The ground-state spin of Fe₆ as a doubly bridged pair of triangles

All 6 sites are Fe³⁺ (s = 5/2). H = Σ J Sᵢ·Sⱼ over 8 bonds (model values, cm⁻¹):
J = 50 on 1–2, 1–3, 2–3, 4–5, 4–6, 5–6
J = 40 on 2–5, 3–4
Without diagonalizing, which total spin from 0 to 15 has the least energy E(S)? M is the total Sᶻ.

Bounds are rounded outwards (lower ones down, upper ones up). Differences and the percentage come from the printed bounds.

Lieb–Mattis fails on the loop 1–2–3–1, with its 3 antiferromagnetic bonds. A best collinear state turns 2, 4 down and frustrates 1–3, 5–6, for an energy −2375 + 2×625 = −1125 and |M| = 5. Others tie with it at |M| = 0.

S(A) sums the spins on the sites A, and a ⊗ b → c gives the sizes of two spins and of their sum. In a coupled state Sᵢ acts as gᵢS(A) (projection theorem), with g = 1 at first. Joining A to B adds the energy K times the product S(A)·S(B), where K = Σ J gᵢgⱼ over the bonds between them:
  S₅ with S₆, 5/2 ⊗ 5/2 → 3: product (12 − 8.75 − 8.75)/2 = −2.75, K = 50, energy −137.5; g scales by 1/2 and 1/2.
  S₃ with S(5,6), 5/2 ⊗ 3 → 11/2: product (35.75 − 8.75 − 12)/2 = 7.5, K = 0, energy 0; g scales by (8.75 + 7.5)/35.75 = 5/11 and 6/11.
  S(3,5,6) with S₄, 11/2 ⊗ 5/2 → 3: product (12 − 35.75 − 8.75)/2 = −16.25, K = 40×(5/11) + 2×50×(3/11) = 500/11, energy −8125/11; g scales by (35.75 − 16.25)/12 = 13/8 and −5/8.
  S₁ with S(3,4,5,6), 5/2 ⊗ 3 → 5/2: product (8.75 − 8.75 − 12)/2 = −6, K = 50×(65/88) = 1625/44, energy −4875/22; g scales by (8.75 − 6)/8.75 = 11/35 and 24/35.
  S(1,3,4,5,6) with S₂, 5/2 ⊗ 5/2 → 0: product (0 − 8.75 − 8.75)/2 = −8.75, K = 50×(11/35) + 50×(39/77) + 40×(117/385) = 4096/77, energy −5120/11.
So min E ≤ −137.5 − 8125/11 − 4875/22 − 5120/11 = −17195/11, with S = 0. A matrix-product state certifies E(0) ≤ −1749.6. Any sector with a lower bound above that is out.

Split H − 125M into solvable pieces, whose minima add up to a lower bound. M′ is a piece's own M:
  40 S₂·S₅ is least at 5/2 ⊗ 5/2 → 0: 40×(−8.75) = −350; likewise S₃·S₄
  25 S(1,2,3)² − 125M′ is least at spin 3/2: 25×3.75 − 125×(3/2) = −93.75; likewise S(4,5,6)²
The pieces' fields total 125 on every site. Subtract the squares' s(s+1) terms, 1312.5. The sum is −2×350 − 2×93.75 − 1312.5 = −2200, so at M = S, E(S) ≥ −2200 + 125S. That reaches −1749.6 at S ≈ 3.60, and excludes S ≥ 4.

A moment bound minimizes ⟨H⟩ requiring only ⟨O†O⟩ ≥ 0 for spin polynomials O of a given degree (at degree 3, scalars and vectors on connected sites), and that S² acts as S(S+1) in the moments used. Optimality adds two facts about a sector's lowest state: ⟨[H, Sᵢ·Sⱼ×Sₖ]⟩ = 0, and ⟨[O, [H, O]]⟩ ≥ 0 for O = Σ c Sᵢ·Sⱼ. Certified bounds on E(S) (costs are for S = 0), with a dash where one wasn't run:
S | multiplets | degree 1 (6 moments, <0.1 s) ≥ | degree 2 (45, <0.1 s) ≥ | + optimality (45, <0.1 s) ≥ | + degree 3 (157, 0.3 s) ≥ | trial ≤
0 | 111 | −2012.6 | −1784.7 | −1773.9 | −1750.5 | −1749.6
1 | 315 | −1987.6 | −1760.2 | −1750.1 | −1727.9 | −1724.5
2 | 475 | −1937.6 | −1710.1 | – | – | –
3 | 575 | −1862.6 | −1634.0 | – | – | –
The spins not listed are already excluded.

Degree 1 removes none; degree 2 removes S = 2 and 3; optimality removes none; degree 3 removes S = 1. E(0) is enclosed to 0.9 cm⁻¹ (0.051% of 1749.6). So the ground state has S = 0. The lowest level of another spin lies between −1727.9 + 1749.6 = 21.7 and −1724.5 + 1750.5 = 26 cm⁻¹ higher.

Uncertified, symmetrized ⟨Sᵢ·Sⱼ⟩ at S = 0 in the last relaxation (trial state in brackets), for one bond of each symmetry class: −4.31 (−4.30) on 1–2, −3.22 (−3.22) on 2–3, −7.08 (−7.10) on 2–5.